Foreseeing from small pieces where a 2-RDM bound needs help: 6 electrons in 6 orbitals of methoxyamine with its C–O bond stretched to 1.65 Å

Methoxyamine (CH₅NO, SMILES CON), with its C–O bond stretched from 1.41 to 1.65 Å. Bond lengths in Å: O–N 1.43; C–H4 1.09. We keep 6 electrons in 6 localized RHF/def2-SVP orbitals, and freeze the other 20. Filled in the mean field: 1 = σ(O–N), 2 = σ(C–H4), 3 = σ(C–O). Empty: 4 = σ*(C–O), 5 = σ*(O–N), 6 = σ*(C–H4).

H = Σ h_pq E_pq + ½ Σ (pq|rs)(E_pq E_rs − δ_qr E_ps), where E_pq = a_p†a_q + b_p†b_q, and a and b annihilate up and down electrons. Our bounds are for this finite model, defined by these rounded integrals, with h_pq = h_qp, (pq|rs) = (qp|rs) = (rs|pq) and all others zero. Repulsion integrals under 12 were replaced by their mean field. All energies are in millihartree.
h11 = −3049, h22 = −2558, h33 = −3196, h44 = −2372, h55 = −2106, h66 = −1678, h12 = 50, h13 = −195, h14 = 51, h15 = −377, h16 = 7, h23 = −96, h24 = −97, h25 = 4, h26 = −202, h34 = 213, h35 = −80, h36 = −20, h45 = 45, h46 = −62, h56 = 15
(11|11) = 766, (11|22) = 222, (11|33) = 510, (11|44) = 420, (11|55) = 703, (11|66) = 225, (22|22) = 708, (22|33) = 358, (22|44) = 431, (22|55) = 215, (22|66) = 637, (33|33) = 737, (33|44) = 615, (33|55) = 485, (33|66) = 360, (44|44) = 610, (44|55) = 403, (44|66) = 433, (55|55) = 708, (55|66) = 217, (66|66) = 628
(13|13) = 30, (14|14) = 17, (15|15) = 204, (24|24) = 25, (26|26) = 152, (34|34) = 176, (35|35) = 22, (45|45) = 16, (46|46) = 24
(11|13) = 46, (11|14) = 15, (11|15) = 46, (11|16) = 18, (11|24) = 16, (11|25) = −12, (11|26) = 30, (11|34) = −141, (11|35) = 32, (11|36) = −12, (11|46) = 12, (22|13) = −15, (22|14) = −24, (22|15) = 35, (22|16) = −12, (22|25) = 19, (22|34) = 90, (22|36) = 22, (33|12) = −12, (33|13) = 25, (33|14) = −19, (33|15) = 142, (33|23) = 18, (33|24) = 32, (33|26) = 71, (33|34) = −110, (33|35) = 16, (33|46) = 21, (44|14) = −19, (44|15) = 109, (44|23) = 15, (44|24) = 21, (44|26) = 101, (55|13) = 33, (55|14) = 18, (55|16) = 17, (55|24) = 16, (55|25) = −13, (55|26) = 27, (55|34) = −138, (55|35) = 23, (55|46) = 12, (66|13) = −12, (66|14) = −24, (66|15) = 32, (66|16) = −12, (66|25) = 17, (66|34) = 92, (66|36) = 17
(13|14) = −14, (13|34) = −21, (13|35) = 23, (13|45) = −16, (14|34) = −16, (14|35) = −14, (14|45) = 14, (15|34) = −72, (15|45) = 12, (23|24) = 15, (23|46) = 12, (24|46) = 21, (26|34) = 36, (35|45) = −16, (36|46) = 14

We want to raise a lower bound on the energy E of the lowest singlet. In a large molecule, trying every condition would be too slow. Can small pieces of it, as in the method of increments, tell us which to add? The variational 2-RDM (two-electron reduced density matrix) lower bound, or bootstrap, is a semidefinite program. Its unknowns are the one- and two-body moments (expectation values), and it minimizes ⟨H⟩ under conditions that the true state meets. The moments that it finds, the minimizer, need not be those of any state. They can be taken real, and averaged over spin rotations. We start with the sum rules ⟨N⟩ = 6, ⟨E_pq N⟩ = 6⟨E_pq⟩ and ⟨S²⟩ = 0, and with ⟨O†O⟩ ≥ 0 for every O that removes two electrons (the P condition), adds two (Q) or moves one (G). At each step we try several further conditions, and keep the cheapest that gains at least half as much as the best.

For orbital 1, say, α1 = a1†a1, β1 = b1†b1, α1′ = 1 − α1, n1 = E11, m1 = 2 − n1, S1 is its spin, and z1, s1 and d1 project on zero, single and double occupation. A configuration lists the number of electrons in each orbital. The upper bound comes from a truncated configuration-interaction (CI) trial state, here multireference CISD (up to two electrons moved from 222000 or 220200), at −11164.338. Its main configurations, with their weights rounded down, are 222000 95.8%, 220200 1.4%, 022020 1.2%, 202002 0.71%, 121110 0.32%, 211101 0.10%. We build several such states with the help of full CI, which is affordable here, and pick one with a small error. Full CI also guides the search, by showing how much is left to gain. Numbers are computed in floating point unless they are called proved. Proved bounds are rounded outwards. Unproved energies and gains can be off by 1 in their last digit, as we round them so that they add up. Working uses the printed numbers, an expectation value given without working uses the unrounded moments, and a 0 may be a small number rounded.

We group each empty orbital with the filled one with which it has the largest exchange integral (pq|pq), which gives {1,5}, {2,6} and {3,4}. A piece is a few of these groups, with the other orbitals frozen at their mean-field occupations. P, Q and G are exact for two electrons or two holes, so the error starts with pairs of groups. We compare them with the lowest singlet of each such piece that has two to four empty orbitals.
piece | filled orbitals | largest integral that excites both | gap
{1,2,5,6} | σ(O–N) and σ(C–H4) | none | 0.035
{1,3,4,5} | σ(O–N) and σ(C–O) | (15|34) = −72 | 1.335
{2,3,4,6} | σ(C–H4) and σ(C–O) | (26|34) = 36 | 0.661
If these errors simply added, the whole bound's would be 2.031.

Step 1. P, Q and G give −11168.244, which leaves a gap of 3.906. We show a few of the moments, rounded, in units of 10⁻⁴. We mostly pick ones that differ a lot from the trial state's, or that a test below depends on.
moment | meaning | trial state | minimizer
d5 | σ*(O–N) doubly occupied | 128 | 144
m1m2 | holes in σ(O–N) times holes in σ(C–H4) | 0 | 193
m2n4 | holes in σ(C–H4) times electrons in σ*(C–O) | 25 | 170
m2n5 | holes in σ(C–H4) times electrons in σ*(O–N) | 0 | 212
m2n6 | holes in σ(C–H4) times electrons in σ*(C–H4) | 301 | 345
S3·S5 | spin correlation of σ(C–O) and σ*(O–N) | 8 | 23
E51² | a pair from σ(O–N) to σ*(O–N) | −2214 | −2322
Against the trial state, the minimizer changes the terms of H that move no electrons by +6.20. Among the others, it saves most on moving a pair from σ(O–N) to σ*(O–N) (−2.19), then two electrons from σ(O–N) and σ(C–O) to σ*(C–O) and σ*(O–N) (−2.16), then a pair from σ(C–O) to σ*(C–O) (−1.79).
With K = n4 + n5 + n6 electrons excited, ⟨K(K − 1)⟩/⟨K⟩ would be 1 for double excitations alone. It is 1.03 in the trial state and 1.96 in the minimizer, whose excitations come in larger bunches.

To find the numbered tests, we scan thousands of simple inequalities at the minimizer, and pick a few that it breaks, favouring short ones with a large estimated gain.

(1) An odd number of electrons in σ(C–H4), σ*(C–O) and σ*(C–H4) leaves a net spin. With Y = m2 − n4 − n6 + 1 and T = S2 − S4 + S6, Y + 2Tz is odd, so its square is at least 1, and averaging over rotations gives 3Y² + 4T² ≥ 3.
⟨Y²⟩ = ⟨1 + 3 m2 − n4 − n6 + 2 z2 + 2 d4 + 2 d6 − 2 m2n4 − 2 m2n6 + 2 n4n6⟩ = 10000 + 3(187) − 412 − 178 + 2(89) + 2(185) + 2(81) − 2(170) − 2(345) + 2(88) = 9827
⟨T²⟩ = ⟨¾ s2 + ¾ s4 + ¾ s6 − 2 S2·S4 + 2 S2·S6 − 2 S4·S6⟩ = ¾(8) + ¾(43) + ¾(16) − 2(0) + 2(−7) − 2(1) ≈ 34
⟨3Y² + 4T² − 3⟩ = 3(9827) + 4(34) − 30000 = −383, which is impossible. The trial state gives 5.6.

(2) The spin of σ(C–O) can couple to σ*(O–N) only while that holds one electron, and S3·S5 is −¾ in a singlet and ¼ in a triplet. So S3·S5 ≤ ¼ s5.
⟨¼ s5 − S3·S5⟩ = ¼(33) − 23 = −14.75, which is impossible. The trial state gives 0.7.

Erdahl's T1 condition is ⟨O†O + OO†⟩ ≥ 0 for any sum O of products of three annihilators. The three-body terms cancel. T2 is like T1, but for products of a creator followed by two annihilators. Braces limit O to some orbitals. Doublet or quartet limits O to that spin. We can ask that a few orbitals have a positive reduced density matrix, with only the electron numbers and spins that the other orbitals can complete. Its higher moments are new unknowns, shared with any other condition on those orbitals.
A condition's cost is its number of Lagrange multipliers: one for an equation or inequality, and r(r + 1)/2 for each spin block with r rows, which makes 2034 for P, Q and G. Its gain is the rise in the bound when we add it and solve again. Its gain in its piece is defined in the same way, for the piece made of its own orbitals, with the conditions kept so far that lie there.
condition | cost | gain in its piece | gain
T1 on {1,2,5,6} | 220 | 0.023 | 0.110
T1 on {1,3,4,5} | 220 | 1.181 | 1.554
T1 on {2,3,4,6} | 220 | 0.630 | 1.089
quartet T2 on {1,2,5,6} | 300 | 0.023 | 0.171
quartet T2 on {2,3,4,6} | 300 | 0.630 | 1.081
density matrix of {1,3,4,5} | 860 | 1.335 | 1.851
We keep T1 on {1,3,4,5}, and the gap falls to 2.352.

Step 2.
moment | meaning | trial state | minimizer
z2 | σ(C–H4) empty | 74 | 87
m2n4 | holes in σ(C–H4) times electrons in σ*(C–O) | 25 | 129
m2n5 | holes in σ(C–H4) times electrons in σ*(O–N) | 0 | 213
n5n6 | electrons in σ*(O–N) times electrons in σ*(C–H4) | 0 | 207
E51E43 | electrons from σ(O–N) to σ*(O–N) and from σ(C–O) to σ*(C–O) | 1042 | 1131
⟨K(K − 1)⟩/⟨K⟩ is 1.77, against 1.03 in the trial state.

The negative eigenvalues of the whole T1 matrix, over spin orbitals, add up to −1004 in those units, with most weight on products of the orbitals 246 (7%), 346 (6%), 234 (6%) and 136 (6%). Those of T2 add up to −4684, led by 1†25 (3%), 5†16 (3%), 3†26 (3%) and 6†26 (3%).

(3) This tests the amplitude for moving two electrons from σ(C–H4) and σ*(C–O) to σ(C–O) and σ*(C–H4) with the T1 operators u = a2b4a6 and v = a3a6b6, writing (u,v) for ⟨u†v + vu†⟩.
(u,u) = ⟨α2β4α6 + α2′β4′α6′⟩ = ⟨½ m2 − ¼ m2n4 − ¼ m2n6 + ¼ n4n6 − ⅓ S2·S4 + ⅓ S2·S6 − ⅓ S4·S6⟩ = ½(185) − ¼(129) − ¼(344) + ¼(112) − ⅓(1) + ⅓(−8) − ⅓(0) = −0.75, which is already impossible
(v,v) = ⟨α3α6β6 + α3′α6′β6′⟩ = ⟨½ m3 + d6 − ½ m3n6⟩ = ½(386) + 81 − ½(118) = 215
(u,v) = ⟨−a3†b6†b4a2⟩ = ⟨−⅓ E32E64 − ⅙ E62E34⟩ = −⅓(−168) − ⅙(150) = 31
For O = 10u − v, (O,O) = 100(−0.75) + 215 − 20(31) = −480, which is impossible. The trial state gives 181.

(4) This tests the amplitude for moving two electrons from σ(C–H4) and σ*(C–O) to σ(C–O) and σ*(C–H4) with the T2 operators u = b2†a2a4, v = b2†a2a6 and w = b2†a3a6.
(u,u) = ⟨α2β2′α4 + α2′β2α4′⟩ = ⟨½ m2 − z2 + ⅔ S2·S4⟩ = ½(185) − 87 + ⅔(1) ≈ 6.2
(v,v) = ⟨α2β2′α6 + α2′β2α6′⟩ = ⟨½ m2 − z2 + ⅔ S2·S6⟩ = ½(185) − 87 + ⅔(−8) ≈ 0.2
(w,w) = ⟨β2′α3α6 + β2α3′α6′⟩ = ⟨½ m3 − ¼ m2m3 + ¼ m2n6 − ¼ m3n6 + ⅓ S2·S3 + ⅓ S2·S6 + ⅓ S3·S6⟩ = ½(386) − ¼(126) + ¼(344) − ¼(118) + ⅓(−5) + ⅓(−8) + ⅓(2) ≈ 214
(u,v) = ⟨−a6†a4α2′ + a6†a4β2′⟩ = ⟨⅙ E64m2 − ⅓ E62E24⟩ = ⅙(−25) − ⅓(−10) ≈ −0.8
(u,w) = ⟨a3†a6†a4a2⟩ = ⟨⅙ E32E64 − ⅙ E62E34⟩ = ⅙(−168) − ⅙(150) = −53
(v,w) = ⟨−a3†a2 + a3†a2β2′ + a3†a2α6⟩ = ⟨−½ E32 + ½ E32m2 + ⅙ E32n6 − ⅙ E62E36⟩ = −½(39) + ½(9) + ⅙(9) − ⅙(−3) = −13
For O = 3u + 2v + w, (O,O) = 9(6.2) + 4(0.2) + 214 + 12(−0.8) + 6(−53) + 4(−13) = −109, which is impossible. The trial state gives 83.

T2′ extends T2 by letting each of its two squares add its own single annihilators, on any of the same orbitals, to O.
condition | cost | gain in its piece | gain
T1 on {1,2,5,6} | 220 | 0.023 | 0.042
T1 on {2,3,4,6} | 220 | 0.630 | 0.538
density matrix of {1,2,5,6} | 860 | 0.035 | 0.424
density matrix of {1,3,4,5} | 860 | 0.153 | 0.297
T2′ on {2,3,4,6} | 2928 | 0.661 | 0.705
We keep T1 on {2,3,4,6}, and the gap falls to 1.814.

Step 3.
moment | meaning | trial state | minimizer
m1m2 | holes in σ(O–N) times holes in σ(C–H4) | 0 | 169
m2n5 | holes in σ(C–H4) times electrons in σ*(O–N) | 0 | 171
E51² | a pair from σ(O–N) to σ*(O–N) | −2214 | −2280
E63m1 | an electron from σ(C–O) to σ*(C–H4), times holes in σ(O–N) | 0 | −96
E51E43 | electrons from σ(O–N) to σ*(O–N) and from σ(C–O) to σ*(C–O) | 1042 | 1123
⟨K(K − 1)⟩/⟨K⟩ is 1.60, against 1.03 in the trial state.

(5) This tests the amplitude for moving an electron from σ(C–O) to σ*(C–H4) with the T2 operators u = b1†a2a6, v = b1†a1a2 and w = b1†a2a3.
(u,u) = ⟨β1′α2α6 + β1α2′α6′⟩ = ⟨½ m2 − ¼ m1m2 + ¼ m1n6 − ¼ m2n6 + ⅓ S1·S2 + ⅓ S1·S6 + ⅓ S2·S6⟩ = 3
(v,v) = ⟨α1β1′α2 + α1′β1α2′⟩ = ⟨½ m1 − z1 + ⅔ S1·S2⟩ = 31
(w,w) = ⟨β1′α2α3 + β1α2′α3′⟩ = ⟨½ m1 − ¼ m1m2 − ¼ m1m3 + ¼ m2m3 + ⅓ S1·S2 + ⅓ S1·S3 + ⅓ S2·S3⟩ = 110
(u,v) = ⟨−a6†a1β1′ + a6†a1α2′⟩ = ⟨−½ E61m1 + ⅙ E61m2 + ⅙ E62E21⟩ = −6
(u,w) = ⟨a6†a3β1′ − a6†a3α2′⟩ = ⟨⅓ E63m1 − ⅙ E63m2 − ⅙ E61E13 − ⅙ E62E23⟩ = −24
(v,w) = ⟨−a3†a1β1′ + a3†a1α2′⟩ = ⟨−½ E31m1 + ⅙ E31m2 + ⅙ E32E21⟩ = −25
For O = 4u + v + w, (O,O) = 16(3) + 31 + 110 + 8(−6) + 8(−24) + 2(−25) = −101, which is impossible. The trial state gives 171.

condition | cost | gain in its piece | gain
quartet T2 on {1,2,5,6} | 300 | 0.023 | 0.077
quartet T2 on {1,3,4,5} | 300 | 0.000 | 0.087
quartet T2 on {2,3,4,6} | 300 | 0.000 | 0.062
T2′ on {1,2,5,6} | 2928 | 0.035 | 0.101
T2′ on {1,3,4,5} | 2928 | 0.153 | 0.235
T2′ on {2,3,4,6} | 2928 | 0.032 | 0.167
We keep T2′ on {1,3,4,5}, and the gap falls to 1.579.

Step 4.
moment | meaning | trial state | minimizer
m1m2 | holes in σ(O–N) times holes in σ(C–H4) | 0 | 189
m1n5 | holes in σ(O–N) times electrons in σ*(O–N) | 539 | 570
m1n6 | holes in σ(O–N) times electrons in σ*(C–H4) | 0 | 189
E51² | a pair from σ(O–N) to σ*(O–N) | −2214 | −2275
E62² | a pair from σ(C–H4) to σ*(C–H4) | −1679 | −1752
Against the trial state, the minimizer changes the terms of H that move no electrons by +4.19. Among the others, it saves most on moving a pair from σ(O–N) to σ*(O–N) (−1.24), then a pair from σ(C–H4) to σ*(C–H4) (−1.12), then two electrons from σ(O–N) and σ(C–O) to σ*(C–O) and σ*(O–N) (−0.92).
⟨K(K − 1)⟩/⟨K⟩ is 1.66, against 1.03 in the trial state.

The negative eigenvalues of T1 add up to −537, led by 134 (8%), 256 (8%), 156 (8%) and 125 (7%). Those of T2 add up to −2770, led by 5†16 (4%), 1†25 (4%), 5†15 (3%) and 6†26 (3%).

(6) This tests the amplitude for moving an electron from σ(O–N) to σ(C–O) with the T1 operators u = a1a5b6, v = a1b1a5 and w = a3a5b6.
(u,u) = ⟨α1α5β6 + α1′α5′β6′⟩ = ⟨½ m1 − ¼ m1n5 − ¼ m1n6 + ¼ n5n6 + ⅓ S1·S5 − ⅓ S1·S6 − ⅓ S5·S6⟩ = ½(317) − ¼(570) − ¼(189) + ¼(184) + ⅓(−21) − ⅓(−8) − ⅓(7) ≈ 8.1
(v,v) = ⟨α1β1α5 + α1′β1′α5′⟩ = ⟨½ n5 + z1 − ½ m1n5⟩ = ½(308) + 134 − ½(570) = 3
(w,w) = ⟨α3α5β6 + α3′α5′β6′⟩ = ⟨½ m3 − ¼ m3n5 − ¼ m3n6 + ¼ n5n6 + ⅓ S3·S5 − ⅓ S3·S6 − ⅓ S5·S6⟩ = ½(379) − ¼(71) − ¼(87) + ¼(184) + ⅓(8) − ⅓(2) − ⅓(7) ≈ 196
(u,v) = ⟨b6†b1α1′ − b6†b1α5⟩ = ⟨½ E61m1 − ⅓ E61n5 − ⅙ E51E65⟩ = ½(15) − ⅓(−4) − ⅙(−2) ≈ 9.2
(u,w) = ⟨−a3†a1 + a3†a1α5 + a3†a1β6⟩ = ⟨−½ E31 + ⅙ E31n5 + ⅓ E31n6 − ⅙ E51E35 + ⅙ E61E36⟩ = −½(85) + ⅙(41) + ⅓(−57) − ⅙(−21) + ⅙(16) = −48.5
(v,w) = ⟨−a3†b6†b1a1⟩ = ⟨−½ E31E61⟩ = −½(10) = −5
For O = 5u − 3v + w, (O,O) = 25(8.1) + 9(3) + 196 − 30(9.2) + 10(−48.5) − 6(−5) = −305.5, which is impossible. The trial state gives 82.

condition | cost | gain in its piece | gain
quartet T2 on {1,2,5,6} | 300 | 0.023 | 0.075
quartet T2 on {1,3,4,5} | 300 | 0.000 | 0.000
quartet T2 on {2,3,4,6} | 300 | 0.000 | 0.034
density matrix of {2,3,4,6} | 860 | 0.032 | 0.255
T2′ on {1,2,5,6} | 2928 | 0.035 | 0.105
T2′ on {2,3,4,6} | 2928 | 0.032 | 0.119
The last addition has cut the gain of quartet T2 on {1,3,4,5} from 0.087 to 0.000. We keep the density matrix of {2,3,4,6}, and the gap falls to 1.324.

Step 5.
moment | meaning | trial state | minimizer
m1m2 | holes in σ(O–N) times holes in σ(C–H4) | 0 | 187
m1n5 | holes in σ(O–N) times electrons in σ*(O–N) | 539 | 564
m1n6 | holes in σ(O–N) times electrons in σ*(C–H4) | 0 | 187
m2n5 | holes in σ(C–H4) times electrons in σ*(O–N) | 0 | 188
E62² | a pair from σ(C–H4) to σ*(C–H4) | −1679 | −1753
⟨K(K − 1)⟩/⟨K⟩ is 1.50, against 1.03 in the trial state.

(7) This tests the amplitude for moving an electron from σ(O–N) to σ*(C–H4) with the T1 operators u = a1b1a5, v = a1a5b6 and w = a3b3a5.
(u,u) = ⟨α1β1α5 + α1′β1′α5′⟩ = ⟨½ n5 + z1 − ½ m1n5⟩ = ½(304) + 133 − ½(564) = 3
(v,v) = ⟨α1α5β6 + α1′α5′β6′⟩ = ⟨½ m1 − ¼ m1n5 − ¼ m1n6 + ¼ n5n6 + ⅓ S1·S5 − ⅓ S1·S6 − ⅓ S5·S6⟩ = ½(313) − ¼(564) − ¼(187) + ¼(186) + ⅓(−21) − ⅓(−10) − ⅓(10) = 8.25
(w,w) = ⟨α3β3α5 + α3′β3′α5′⟩ = ⟨½ n5 + z3 − ½ m3n5⟩ = ½(304) + 156 − ½(62) = 277
(u,v) = ⟨b6†b1α1′ − b6†b1α5⟩ = ⟨½ E61m1 − ⅓ E61n5 − ⅙ E51E65⟩ = ½(13) − ⅓(−10) − ⅙(1) ≈ 9.7
(u,w) = ⟨a3†b3†b1a1⟩ = ⟨½ E31²⟩ = ½(53) = 26.5
(v,w) = ⟨−a1†b6†b3a3⟩ = ⟨−½ E13E63⟩ = −½(−2) = 1
For O = 9u − 6v − w, (O,O) = 81(3) + 36(8.25) + 277 − 108(9.7) − 18(26.5) + 12(1) ≈ −696, which is impossible. The trial state gives 303.

condition | cost | gain in its piece | gain
quartet T2 on {1,2,5,6} | 300 | 0.023 | 0.067
quartet T2 on {1,3,4,5} | 300 | 0.000 | 0.000
quartet T2 on {2,3,4,6} | 300 | 0.000 | 0.000
density matrix of {1,3,4,5} | 860 | 0.000 | 0.106
T2′ on {1,2,5,6} | 2928 | 0.035 | 0.099
T2′ on {2,3,4,6} | 2928 | 0.000 | 0.000
We keep quartet T2 on {1,2,5,6}, and the gap falls to 1.257.

Step 6.
moment | meaning | trial state | minimizer
m1m2 | holes in σ(O–N) times holes in σ(C–H4) | 0 | 135
m1n6 | holes in σ(O–N) times electrons in σ*(C–H4) | 0 | 134
m2n5 | holes in σ(C–H4) times electrons in σ*(O–N) | 0 | 135
E51² | a pair from σ(O–N) to σ*(O–N) | −2214 | −2264
E62² | a pair from σ(C–H4) to σ*(C–H4) | −1679 | −1750
⟨K(K − 1)⟩/⟨K⟩ is 1.38, against 1.03 in the trial state.

The negative eigenvalues of T1 add up to −169, led by 135 (13%), 246 (10%), 234 (9%) and 156 (8%). Those of T2 add up to −789, led by 5†15 (7%), 1†15 (4%), 6†26 (4%) and 4†15 (4%).

condition | cost | gain in its piece | gain
quartet T2 on {1,3,4,5} | 300 | 0.000 | 0.000
quartet T2 on {2,3,4,6} | 300 | 0.000 | 0.000
density matrix of {1,3,4,5} | 860 | 0.000 | 0.093
T2′ on {1,2,5,6} | 2928 | 0.012 | 0.032
We keep the density matrix of {1,3,4,5}, and the gap falls to 1.164.

At three of the six steps, a condition with the largest gain in its piece also gained most in the whole. These six additions cost 5388. Leaving out each addition in turn would lose 0.000, 0.000, 0.000, 0.202, 0.054 and 0.093. So T2′ on {1,3,4,5}, for one, could now be dropped. For comparison, P, Q and G would leave 1.277 with all of T1 at a cost of 2695, or 0.604 with all of T2′ at a cost of 30201.

For the conditions that we kept, the Lagrange multipliers write H as a constant plus terms with nonnegative expectation values (a sum-of-squares certificate, too long to print). Rounding them and the trial state, checking in exact arithmetic and rounding the result outwards proves −11165.503 ≤ E ≤ −11164.337.
Evaluating the certificate in the trial state shows where the remaining gap is, rounded so as to add up: 0.056 in P, 0.064 in Q, 0.574 in G, 0.239 in the density matrix of {2,3,4,6}, 0.042 in quartet T2 on {1,2,5,6} and 0.189 in the density matrix of {1,3,4,5}. The other conditions have under 0.001 each. Full CI gives −11164.892, so 0.554 of the gap is the trial state's own error.